Bound states of a network with eleven attractive vertices and four leads

The wires are AB, AC, BD, CE, CF, DG, EK, FH, FJ, HI, HJ, IL, JK of length 1. Half-infinite leads start at G, H, J and K. A continuous ψ has the energy ∫ψ′² + Σαψ(vertex)², with α = −3/2 at A, C, F, H and K; α = −1 at D, G and I; α = −1/2 at B, E and L; α = 0 at J. Count the levels λ = −κ² below the continuum, and bound them.

Bounds on λ and κ are rounded outwards (lower ones down, upper ones up), and for the supersolution κ coth κℓ is rounded down and κ/sinh κℓ up. Percentages and factors come from the printed bounds, and are rounded up.

For given vertex values, named after the vertices, the least energy is approached with ψ linear on the wires and nearly constant on the leads:

A²/2 + 3B²/2 + 3C²/2 + D² + 3E²/2 + 3F²/2 + 3H²/2 + I² + 3J² + K²/2 + L²/2 − 2AB − 2AC − 2BD − 2CE − 2CF − 2DG − 2EK − 2FH − 2FJ − 2HI − 2HJ − 2IL − 2JK
= (1/2)(L − 2I)² − (I + H)² + (1/2)(A − 2B − 2C)² − (1/2)(B + 4C + 2D)² + 3(D + 4C/3 − G/3)² − (1/3)(G − 4C)² + (15/2)(C − 2E/15 − 2F/15)² + (41/30)(E − 4F/41 − 30K/41)² + (5/2)(H − 2F/5 − 2J/5)² + (391/410)(F − 574J/391 − 40K/391)² + (213/391)(J − 149K/71)² − (375/142)K².

With four negative squares, there are exactly four negative levels.

Cutting every wire at its midpoint lowers all levels, and forcing ψ = 0 at a vertex's neighbours raises the lowest. Either way, each attractive vertex is left at the centre of a star, whose κ solves one equation.

vertex | cut star | pinned star
A | κ[2 tanh(κ/2)] = 3/2, κ ≤ 1.307 | unbound: Σ1/ℓ = 2 ≥ 3/2
B, E | κ[2 tanh(κ/2)] = 1/2, κ ≤ 0.723 | unbound: Σ1/ℓ = 2 ≥ 1/2
C, F | κ[3 tanh(κ/2)] = 3/2, κ ≤ 1.044 | unbound: Σ1/ℓ = 3 ≥ 3/2
D, I | κ[2 tanh(κ/2)] = 1, κ ≤ 1.044 | unbound: Σ1/ℓ = 2 ≥ 1
G | κ[1 + tanh(κ/2)] = 1, κ ≤ 0.739 | unbound: Σ1/ℓ = 1 ≥ 1
H | κ[1 + 3 tanh(κ/2)] = 3/2, κ ≤ 0.732 | unbound: Σ1/ℓ = 3 ≥ 3/2
K | κ[1 + 2 tanh(κ/2)] = 3/2, κ ≤ 0.838 | unbound: Σ1/ℓ = 2 ≥ 3/2
L | κ[tanh(κ/2)] = 1/2, κ ≤ 1.044 | unbound: Σ1/ℓ = 1 ≥ 1/2

So λ₁ ≥ −1.71. No pinned star binds, though the network does.

For given vertex values, the least energy plus κ²∫ψ² is a quadratic form. Its matrix Q has the diagonal α + κ×(leads) + Σκ coth κℓ and the off-diagonals −κ/sinh κℓ. At κ = 0.97, (κ coth κℓ, κ/sinh κℓ) is (1.295, 0.859) for ℓ = 1. Rounded down and applied to (57, 37, 35, 32, 20, 20, 22, 12, 17, 8, 12, 19), Q gives

A: 1.090×57 − 0.859×(37 + 35) = 0.282
B: 2.090×37 − 0.859×(57 + 32) = 0.879
C: 2.385×35 − 0.859×(57 + 20 + 20) = 0.152
D: 1.590×32 − 0.859×(37 + 22) = 0.199
E: 2.090×20 − 0.859×(35 + 12) = 1.427
F: 2.385×20 − 0.859×(35 + 12 + 8) = 0.455
G: 1.265×22 − 0.859×32 = 0.342
H: 3.355×12 − 0.859×(20 + 17 + 8) = 1.605
I: 1.590×17 − 0.859×(12 + 19) = 0.401
J: 4.855×8 − 0.859×(20 + 12 + 12) = 1.044
K: 2.060×12 − 0.859×(20 + 8) = 0.668
L: 0.795×19 − 0.859×17 = 0.502

Such a positive vector with no negative row (a supersolution) makes Q positive semidefinite, so λ₁ ≥ −0.9409. In general Q has one negative pivot for each level below −κ². Take the pivots from A to L.

At κ = 0.96 they are 1.08, 1.39, 1.34, 0.912, 1.45, 1.46, 0.296, 2.66, 1.30, 3.08, 0.356, 0.0035, and at 0.959 the negative one is L's −0.089, so −0.9216 ≤ λ₁ ≤ −0.9196.
At κ = 0.843 they are 0.953, 1.12, 0.727, 0.142, −3.78, 5.14, 0.997, 2.66, 1.15, 3.41, 1.16, 0.0022, and at 0.842 the negative ones are E's −4.4 and L's −0.00026, so −0.7107 ≤ λ₂ ≤ −0.7089.
At κ = 0.688 they are 0.806, 0.744, −0.620, 2.97, 1.88, 2.03, 0.180, 1.82, 0.836, 0.697, −5.20, 0.0037, and at 0.687 the negative ones are C's −0.63, K's −6.1 and L's −0.0052, so −0.4734 ≤ λ₃ ≤ −0.4719.
At κ = 0.344 they are 0.578, −0.084, 32.7, 1.06, 1.23, 1.18, −1.15, 1.43, 0.404, −1.37, 0.776, 0.00074, and at 0.343 the negative ones are B's −0.087, G's −1.2, J's −1.4 and L's −0.014, so −0.11834 ≤ λ₄ ≤ −0.11764.

Against those upper bounds, κ² of the deepest cut stars overstates the binding energies by at most 86%, 54%, a factor of 2.4 and a factor of 9.3, and the supersolution, with κ set just above the numerical ground state's, overstates the first by at most 2.4%.